The C–C′ midpoint density in CCCO from density matrices under an energy cap

CCCO is linear, in the order C–C′–C″–O along z. It has C–C′ = 1.28 Å, C′–C″ = 1.30 Å and C″–O = 1.15 Å. Ĥ is the Coulomb Hamiltonian of 10 electrons (16 more are frozen) in 9 orbitals: 1π⁴ 9σ² 2π⁴ of Hartree–Fock (RHF) in cc-pVDZ, and the lowest 4 of the 7 virtual combinations closest to the STO-3G space. Its rounded integrals define a finite-basis problem, not the continuum one. Energies are in mEh, with totals counted from E(RHF) = −188.343 Eh. The Fock levels are 1π −686 (61% on O), 9σ −485 (94% on C), 2π −434 (57% on C′), 3π 102 (45% on C) and 4π 405 (38% on C′). Percentages are uncertified weights of orbitals on atoms and, below, of vectors in excitations i → a of the RHF determinant (only the largest are listed).

ψ is the lowest of 1500 ¹A₁ states (in C₂v), and A is the C–C′ midpoint density, the density of all electrons halfway between those nuclei (in a₀⁻³). Operators are projected on these states. Enclose ⟨A⟩ in ψ by semidefinite programs over the 642 elements of the one- and two-electron density matrices, given the electron number N, the spin S and an upper bound U on the energy. Bounds are rounded outwards. Widths are taken from the printed bounds; other table entries, intermediate steps and diagnostics use unrounded values.

The one-electron matrix of A has the rounded eigenvalues 0 (×8), 0.03597, and the frozen electrons add 0.29894. Filling the unrounded ones from either end with 5 pairs gives A₋ = 0.2989 ≤ A ≤ A₊ = 0.3709. Every state has ⟨O†O⟩ ≥ 0 for O ~ aa (D), a†a† (Q) and a†a (G), and ⟨O†O + OO†⟩ ≥ 0 for aaa (T1). For O ~ a†a that keep its spin and spatial symmetry, the eigenstate ψ also obeys 12 Brillouin equations ⟨[Ĥ, O]⟩ = 0 (B) and, being the lowest, stability, ⟨[O†, [Ĥ, O]]⟩ ≥ 0 (St). So ⟨A⟩ lies between the extremes of A over all density matrices that pass these tests and have ⟨Ĥ⟩ ≤ U; no gap is needed. With U = −124.36, from full CI, verified dual solutions give these intervals, whose widths are in units of 0.000980, the distance from RHF's 0.370887 to the uncertified true 0.369907:
conditions | largest block | seconds | energy ≥ | ⟨A⟩ | width
D and occupations ≤ 2 | 21 | 0.61 | −6725 | [0.2989, 0.3709] | 73
DQ | 21 | 1.0 | −1990 | [0.2989, 0.3709] | 73
DQG | 33 | 3.0 | −154 | [0.3609, 0.3709] | 10
DQG + B | 33 | 2.9 | −154 | [0.3609, 0.3709] | 10
DQG + T1 | 88 | 12 | −140 | [0.3644, 0.3709] | 6.6
DQG + T1 + B | 88 | 11 | −140 | [0.3644, 0.3709] | 6.6

B removes under 3% of the DQG width. It cannot raise the energy bound, since the relaxed set is closed under orbital rotations. T1 takes the distance from that bound to U from 29.64 to 15.64, for which a square-root law predicts a width of 0.01×√(15.64/29.64) ≈ 0.0073; it is 0.0065. Keeping occupations between 0 and 2, DQG + B gives [0.3582, 0.3709] without D, [0.3552, 0.3709] without Q and [0.2989, 0.3709] without G.

On states of this N and S, with the squares O†O sorted by O's spin, the DQG certificate reads, with rounded multipliers, A − 0.3609 ⪰ 0.000206(U − Ĥ) + squares, whose mean in ψ includes 48% from singlet G, 21% from singlet D and 16% from singlet Q. DQG's extreme one-electron density matrices (uncertified) differ most in:
element | of A | at the minimum | in ψ | at the maximum
9σ | 0.03597 | 1.723 | 1.973 | 2.000
3π (one orbital) | 0 | 0.214 | 0.087 | 0.127
2π–3π | 0 | 0.048 | 0.019 | 0.015
3π–4π | 0 | 0.025 | 0.003 | −0.003
The minimum has a violated doublet T1 condition, led by a(9σ) a(9σ) a(3π). The maximum has |⟨[Ĥ, O]⟩| = 0.12 for the rotation of 1π into 4π, and a violated doublet T1 condition, led by a(2π) a(2π) a(4π).

Looser caps give these intervals, beside the extremes over genuine states under the same cap:
cap U | all ¹A₁ states (uncertified) | DQG | DQG + B | DQG + B + St
none | – | [0.2989, 0.3709] | [0.2989, 0.3709] | [0.2989, 0.3709]
0 (RHF) | [0.3483, 0.3709] | [0.3399, 0.3709] | [0.3399, 0.3709] | [0.3399, 0.3709]
−107.8 (CISD) | [0.3653, 0.3709] | [0.3576, 0.3709] | [0.3576, 0.3709] | [0.3576, 0.3709]
−124.36 (full CI) | [0.36984, 0.36997] | [0.3609, 0.3709] | [0.3609, 0.3709] | [0.3609, 0.3709]